A ladder of bounds on the lowest ¹Σ⁺, ³Σ⁺ and ³Π levels of CHeH⁷⁺ (line with spacings R and 2R, R = 0.8 bohr)

Two electrons move in the continuum around fixed nuclei: H, C and He lie on a line in that order, with spacings R and 2R, where R = 0.8. In atomic units Ĥ = h₁ + h₂ + 1/r₁₂, with h = −∇²/2 − 1/r_H − 6/r_C − 2/r_He. Energies omit the nuclear repulsion, 6/0.8 + 12/1.6 + 2/2.4 ≈ 15.833. The point group is C∞v, of whose rotations about the z axis only multiples of 45° are used to sort the states. In each of the sectors ¹Σ⁺ (totally symmetric), ³Σ⁺ and ³Π (transforming like x), the levels are E₀ ≤ E₁ ≤ …, with each multiplet counted once. Enclose E₀.

Bounds are rounded outwards (lower ones and ρ down, upper ones up). Percentage gaps come from the printed numbers.

The simplest bound unites the centres. With the hydrogen-like g_A = −∇²/2 − 9/r_A, h = (1/9)g_H + (2/3)g_C + (2/9)g_He, so dropping the repulsion and filling each g's shells gives at least −81 for singlets (1s²) and −50.625 for triplets (1s 2s). The states of h below −3.28 are counted by the eigenvalues above 1 of its Birman–Schwinger kernel. Expanding that in 1518 Sturmians, with a bound on the rest, shows that eigenvalue number 15 is at most 0.961, so there are only 14: 6×σ + 3×π + δ. Gaussian orbitals |i⟩ approximate those, and 6×σ + 3×π + δ more, marked °, allow for correlation. Bounds on their residuals prove h ≥ Σ eᵢ|i⟩⟨i| − 3.28(1 − P), where P projects on all 28. These are the main ones used below, with their radius about the centre of charge, their mean inverse distance from each kind of centre (which shows where they sit) and their e:

orbital | √⟨r²⟩ | ⟨1/r_H⟩ | ⟨1/r_C⟩ | ⟨1/r_He⟩ | e
1σ | 0.395 | 1.26 | 6.00 | 0.62 | −20.506
2σ | 0.961 | 1.56 | 1.49 | 0.78 | −7.397
3σ | 1.09 | 1.09 | 1.46 | 0.92 | −6.970
1π | 0.893 | 1.01 | 1.58 | 0.59 | −6.671
4σ | 1.4 | 0.60 | 0.98 | 1.83 | −5.400
2π | 1.5 | 0.68 | 0.79 | 0.76 | −4.011
5σ | 1.6 | 0.92 | 0.85 | 0.59 | −3.828
3π | 1.9 | 0.68 | 0.80 | 0.44 | −3.448
4π° | 1.5 | 0.99 | 1.23 | 0.55 | −1.696

¹Σ⁺ has 12·13/2 (σ⊗σ) + 6·7/2 (π⊗π) + 2·3/2 (δ⊗δ) = 102 configurations. ³Σ⁺ has 12·11/2 (σ⊗σ) + 6·5/2 (π⊗π) + 2·1/2 (δ⊗δ) = 82 configurations. ³Π has 12·6 (σ⊗π) + 6·2 (π⊗δ) = 84 configurations. Without repulsion a configuration has its bare energy, the sum of its e. A state with an electron outside P is only known to lie above −20.506 − 3.28 = −23.786, a ceiling on every bound from these orbitals. Bazley's projection restores part of the repulsion: by Cauchy–Schwarz, 1/r₁₂ is at least the operator that is (Q r₁₂ Q)⁻¹ on a set Q of configurations and 0 elsewhere, so that replacement lowers every level.

Alone in Q, a configuration is lifted by 1/⟨r₁₂⟩, which is less than its true ⟨1/r₁₂⟩, while the others stay at their bare energies. The lowest few are:

sector | configuration | bare | ⟨r₁₂⟩ | bare + 1/⟨r₁₂⟩ | ⟨1/r₁₂⟩
¹Σ⁺ | (1σ)² | −20.506 − 20.506 = −41.012 | 0.3646 | −38.27 | 3.75
¹Σ⁺ | 1σ 2σ | −20.506 − 7.397 = −27.903 | 0.8589 | −26.74 | 1.55
¹Σ⁺ | 1σ 3σ | −20.506 − 6.970 = −27.476 | 1.056 | −26.53 | 1.35
¹Σ⁺ | 1σ 4σ | −20.506 − 5.400 = −25.906 | 1.453 | −25.22 | 0.965
³Σ⁺ | 1σ 2σ | −20.506 − 7.397 = −27.903 | 0.9043 | −26.80 | 1.34
³Σ⁺ | 1σ 3σ | −20.506 − 6.970 = −27.476 | 1.070 | −26.54 | 1.11
³Σ⁺ | 1σ 4σ | −20.506 − 5.400 = −25.906 | 1.464 | −25.22 | 0.859
³Σ⁺ | 1σ 5σ | −20.506 − 3.828 = −24.334 | 1.528 | −23.68 | 0.822
³Π | 1σ 1π | −20.506 − 6.671 = −27.177 | 0.8510 | −26.00 | 1.42
³Π | 1σ 2π | −20.506 − 4.011 = −24.517 | 1.513 | −23.86 | 0.776
³Π | 1σ 3π | −20.506 − 3.448 = −23.954 | 1.740 | −23.38 | 0.748
³Π | 1σ 4π° | −20.506 − 1.696 = −22.202 | 1.288 | −21.43 | 1.16

With Q made of all configurations of the lowest orbitals (6.1 s in all), each sector's first two levels are bounded as follows:

orbitals | size of Q in ¹Σ⁺ | E₀ ≥ | E₁ ≥ | size of Q in ³Σ⁺ | E₀ ≥ | E₁ ≥ | size of Q in ³Π | E₀ ≥ | E₁ ≥
1 | 1 | −38.270 | −27.903 | 0 | −27.903 | −27.476 | 0 | −27.177 | −24.517
2 | 3 | −38.265 | −27.476 | 1 | −27.476 | −26.798 | 0 | −27.177 | −24.517
3 | 6 | −38.192 | −26.768 | 3 | −26.811 | −26.505 | 0 | −27.177 | −24.517
5 | 7 | −38.186 | −26.768 | 3 | −26.811 | −26.505 | 3 | −25.995 | −24.517
8 | 13 | −38.163 | −26.728 | 7 | −26.778 | −26.499 | 8 | −25.986 | −23.954
14 | 28 | −38.141 | −26.698 | 18 | −26.753 | −26.465 | 21 | −25.945 | −23.847
21 | 61 | −38.087 | −26.657 | 46 | −26.730 | −26.449 | 50 | −25.894 | −23.799
28 | 102 | −37.692 | −26.609 | 82 | −26.688 | −26.385 | 84 | −25.841 | −23.790

For a normalized ψ of K symmetrized correlated Gaussians, λ = ⟨Ĥ⟩ is an upper bound and r = (Ĥ − λ)ψ is the residual. If λ < ρ ≤ E₁, then (Ĥ − E₀)(Ĥ − ρ) ≥ 0, which gives Temple's E₀ ≥ λ − ‖r‖²/(ρ − λ). Even with half its kinetic energy, h is certified to stay above −42. So with T the electrons' kinetic energy and any s > 0, Ĥ + c ≥ (T + s)/2 for c = 84 + s/2. Dividing the product by Ĥ + c discounts the residual's short wavelengths, and gives the weighted bound E₀ ≥ λ − μ(ρ + c)/(ρ − λ) for a certified μ ≥ 2⟨r|(T + s)⁻¹|r⟩. Both norms are rounded up far enough to cover the rounding of λ.

¹Σ⁺ has ρ = −26.609, s = 20 and c = 94:

K | λ | ‖r‖² | μ | Temple's bound | weighted bound | seconds
2 | −36.650 | 632 | 1.63 | −99.6 | −47.590 | 0.03
4 | −37.222 | 433 | 0.433 | −78.1 | −39.972 | 0.05
8 | −37.390 | 146 | 0.0462 | −51.0 | −37.679 | 0.1
16 | −37.4071 | 95.9 | 0.00782 | −46.29 | −37.4560 | 0.2
32 | −37.40999 | 33.9 | 0.000546 | −40.55 | −37.41340 | 0.5
64 | −37.410198 | 10.6 | 3.99×10⁻⁵ | −38.392 | −37.410447 | 1.5
128 | −37.4102120 | 6.28 | 2.59×10⁻⁶ | −37.992 | −37.4102282 | 4.9

In the last row ρ − λ = 10.8012120, so the weighted bound subtracts 2.59×10⁻⁶·67.391/10.8012120 ≤ 0.0000162.

³Σ⁺ has ρ = −26.385, s = 20 and c = 94:

K | λ | ‖r‖² | μ | Temple's bound | weighted bound | seconds
4 | −26.293 | 273 | 0.379 | no bound | no bound | 0.04
8 | −26.481 | 184 | 0.184 | −1943.2 | −156.077 | 0.09
16 | −26.617 | 123 | 0.0830 | −556.8 | −50.807 | 0.2
32 | −26.665 | 80.6 | 0.0167 | −314.6 | −30.698 | 0.5
64 | −26.672 | 32.0 | 0.00161 | −138.2 | −27.052 | 1.4
128 | −26.6735 | 11.2 | 0.000159 | −65.5 | −26.7108 | 4.7
256 | −26.67357 | 6.40 | 2.51×10⁻⁵ | −48.9 | −26.67946 | 18

In the last row ρ − λ = 0.28857, so the weighted bound subtracts 2.51×10⁻⁵·67.615/0.28857 ≤ 0.00589.

³Π has ρ = −23.79, s = 20 and c = 94 (its Gaussians also reach ³Φ, which Bazley's bound puts above −23.786):

K | λ | ‖r‖² | μ | Temple's bound | weighted bound | seconds
4 | −25.628 | 263 | 0.347 | −168.8 | −38.884 | 0.09
8 | −25.788 | 142 | 0.0567 | −96.9 | −27.781 | 0.2
16 | −25.815 | 56.8 | 0.0110 | −53.9 | −26.197 | 0.4
32 | −25.8214 | 28.7 | 0.00165 | −40.0 | −25.8785 | 1.0
64 | −25.82214 | 10.7 | 0.000275 | −31.09 | −25.83165 | 2.8
128 | −25.82224 | 7.95 | 6.44×10⁻⁵ | −29.74 | −25.82447 | 9.6
256 | −25.822259 | 7.02 | 2.02×10⁻⁵ | −29.28 | −25.822957 | 33

In the last row ρ − λ = 2.032259, so the weighted bound subtracts 2.02×10⁻⁵·70.21/2.032259 ≤ 0.000698.

Here are the lower bounds together. In brackets is each one's gap to the best upper bound, relative to the ionization energy (the ion's ground energy, from a separate trial function, less this level's upper bound: −20.502 + 37.410 = 16.908 for ¹Σ⁺, −20.502 + 26.673 = 6.171 for ³Σ⁺, −20.502 + 25.822 = 5.320 for ³Π).

method | ¹Σ⁺ | ³Σ⁺ | ³Π
united centres | −81 (258%) | −50.625 (388%) | −50.625 (466%)
bare | −41.012 (21%) | −27.903 (20%) | −27.177 (25%)
Bazley, one configuration | −38.270 (5.1%) | −27.476 (13%) | −26.002 (3.4%)
Bazley, 28 orbitals | −37.692 (1.7%) | −26.688 (0.23%) | −25.841 (0.35%)
Temple | −37.992 (3.4%) | −48.9 (360%) | −29.28 (65%)
weighted | −37.4102282 (0.000096%) | −26.67946 (0.095%) | −25.822957 (0.013%)
E₀ ∈ | [−37.4102282, −37.4102120] | [−26.67946, −26.67357] | [−25.822957, −25.822259]

³Σ⁺ − ¹Σ⁺ is in [10.7307520, 10.7366582], and the first row whose bound on ³Σ⁺ proves that order is "bare". ³Π − ¹Σ⁺ is in [11.5872550, 11.5879692], and the first row whose bound on ³Π proves that order is "bare". Adding at least 15.833 for the centres puts ¹Σ⁺ above −21.578, at least 10.769 above separated ground-state C⁴⁺ + He²⁺ + H⁺ (at most −(6 − 5/16)² ≤ −32.347, by a screened 1s² trial function). Adding at least 15.833 for the centres puts ³Σ⁺ above −10.847, at least 9.153 above separated ground-state C⁵⁺ + He⁺ + H⁺ (−18 − 2 = −20). The lowest triplet is ³Σ⁺, as the same methods give ³Π ≥ −25.822957 and at least −23.786 in every other sector. The last trial functions have these means, which are not bounds (Σ runs over the electrons, and equivalent centres are averaged):

state | kinetic energy | r₁₂ | 1/r₁₂ | Σ1/r_H | Σ1/r_C | Σ1/r_He
¹Σ⁺ | 32.402 | 0.395 | 3.438 | 2.515 | 11.373 | 1.248
³Σ⁺ | 21.083 | 1.14 | 1.079 | 2.219 | 7.139 | 1.890
³Π | 21.780 | 0.941 | 1.283 | 2.212 | 7.374 | 1.216